A strict-correlation bound on the ground state of four electrons hopping on 10 sites of a square lattice

A finite lattice model has four spin-½ electrons, at most two per site. The sites are A (1,0), B (2,0), C (3,0), D (1,1), E (2,1), F (3,1), G (0,2), H (1,2), J (2,2), K (3,2):

    A B C
    D E F
  G H J K

The Coulomb pair energy 120/r is rounded to w = 120, 85, 60, 54, 42, 40, 38, 33 at squared distances r² = 1, 2, 4, 5, 8, 9, 10, 13. A pair on one site has w = 360. With n_i counting the particles on site i, the Hamiltonian is Ĥ = T + W, where W is the total repulsion and T hops with amplitude −t = −50 along the bonds AB, AD, BC, BE, CF, DE, DH, EF, EJ, FK, GH, HJ, JK. E₀ is its lowest eigenvalue.

Bounds are rounded outwards (lower ones down, upper ones up). Gaps come from the printed numbers.

The pair energies are
    A   B   C   D   E   F   G   H   J   K
A 360 120  60 120  85  54  54  60  54  42
B     360 120  85 120  85  42  54  60  54
C         360  54  85 120  33  42  54  60
D             360 120  60  85 120  85  54
E                 360 120  54  85 120  85
F                     360  38  54  85 120
G                         360 120  60  40
H                             360 120  60
J                                 360 120
K                                     360

Upper bounds. Without hopping, the best configuration (list of occupied sites) is ACGK, with repulsion 60 + 54 + 42 + 33 + 60 + 40 = 289, so E₀ ≤ 289. A trial vector from diagonalizing 2025 states of least |S_z| gives E₀ ≤ 38.19, with ⟨n⟩ = A 0.51, B 0.38, C 0.40, D 0.25, E 0.26, F 0.37, G 0.63, H 0.35, J 0.30, K 0.54 (rounding makes them total 3.99). Gaps are relative to the 250.81 that hopping gains.

Lower bounds. For any potential u, Ĥ = (T + Σ u_i n_i) + (W − Σ u_i n_i). The first part describes free fermions, and is at least the sum of its lowest filled levels, which are rounded down here. The second is classical, and is at least its minimum over the 615 configurations.
1. Take u = 0. The filled levels sum to −2·142.69 − 2·80.16 = −445.70. The classical minimum is 289, at ACGK. So E₀ ≥ −156.70 (gap 78%).
2. Take the mean field of the trial occupations, Σ_{j≠i} w_ij ⟨n_j⟩ + 180⟨n_i⟩, rounded and shifted: u = (26, 53, 11, 63, 89, 53, 0, 46, 53, 24). The filled levels sum to −2·90.91 − 2·47.35 = −276.52. The classical minimum is 370 − 159 = 211, at BFGJ. So E₀ ≥ −65.52 (gap 41%).
3. Maximize over u, which is Kohn–Sham theory with the strictly correlated functional, and round: u = (10, 52, 16, 74, 103, 38, 0, 64, 56, 10). The filled levels sum to −2·91.23 − 2·42.14 = −266.74. The classical minimum is 417 − 193 = 224, at ACEH (tied with ACHK, BDGK, BFGJ and CEHK). So E₀ ≥ −42.74 (gap 32%).

Before u is rounded, mixtures of the free ground states and of the classical minima share one density, A 0.38, B 0.49, C 0.51, D 0.17, E 0.24, F 0.37, G 0.54, H 0.46, J 0.42, K 0.42 (uncertified). The gap of 80.93 has two sources: the trial vector lies 30.59 above step 3's sum of levels and 50.34 above its classical minimum. Eight of the vector's likeliest configurations are
configuration | repulsion W | Σu | W − Σu above its minimum | probability
ACGK | 60 + 54 + 42 + 33 + 60 + 40 = 289 | 36 | 29 | 0.046
ACHK | 60 + 60 + 42 + 42 + 60 + 60 = 324 | 100 | 0 | 0.031
ACGJ | 60 + 54 + 54 + 33 + 54 + 60 = 315 | 82 | 9 | 0.030
AFGJ | 54 + 54 + 54 + 38 + 85 + 60 = 345 | 104 | 17 | 0.027
AFGK | 54 + 54 + 42 + 38 + 120 + 40 = 348 | 58 | 66 | 0.027
AEGK | 85 + 54 + 42 + 54 + 85 + 40 = 360 | 123 | 13 | 0.026
CDGK | 54 + 33 + 60 + 85 + 54 + 40 = 326 | 100 | 2 | 0.026
ABGK | 120 + 54 + 42 + 42 + 54 + 40 = 352 | 72 | 56 | 0.024

Changing the hopping, with u optimized anew and each gap relative to that hopping's gain:
t | E₀ ≥, with u = 0 | E₀ ≥, best u | E₀ ≤ | gap
2 | 271.1 | 287.68 | 288.37 | 110%
8 | 217.6 | 269.23 | 279.20 | 102%
20 | 110.7 | 193.36 | 233.46 | 72%
50 | −156.7 | −42.74 | 38.19 | 32%
80 | −424.1 | −297.19 | −196.39 | 21%
200 | −1493.8 | −1353.13 | −1213.00 | 9.3%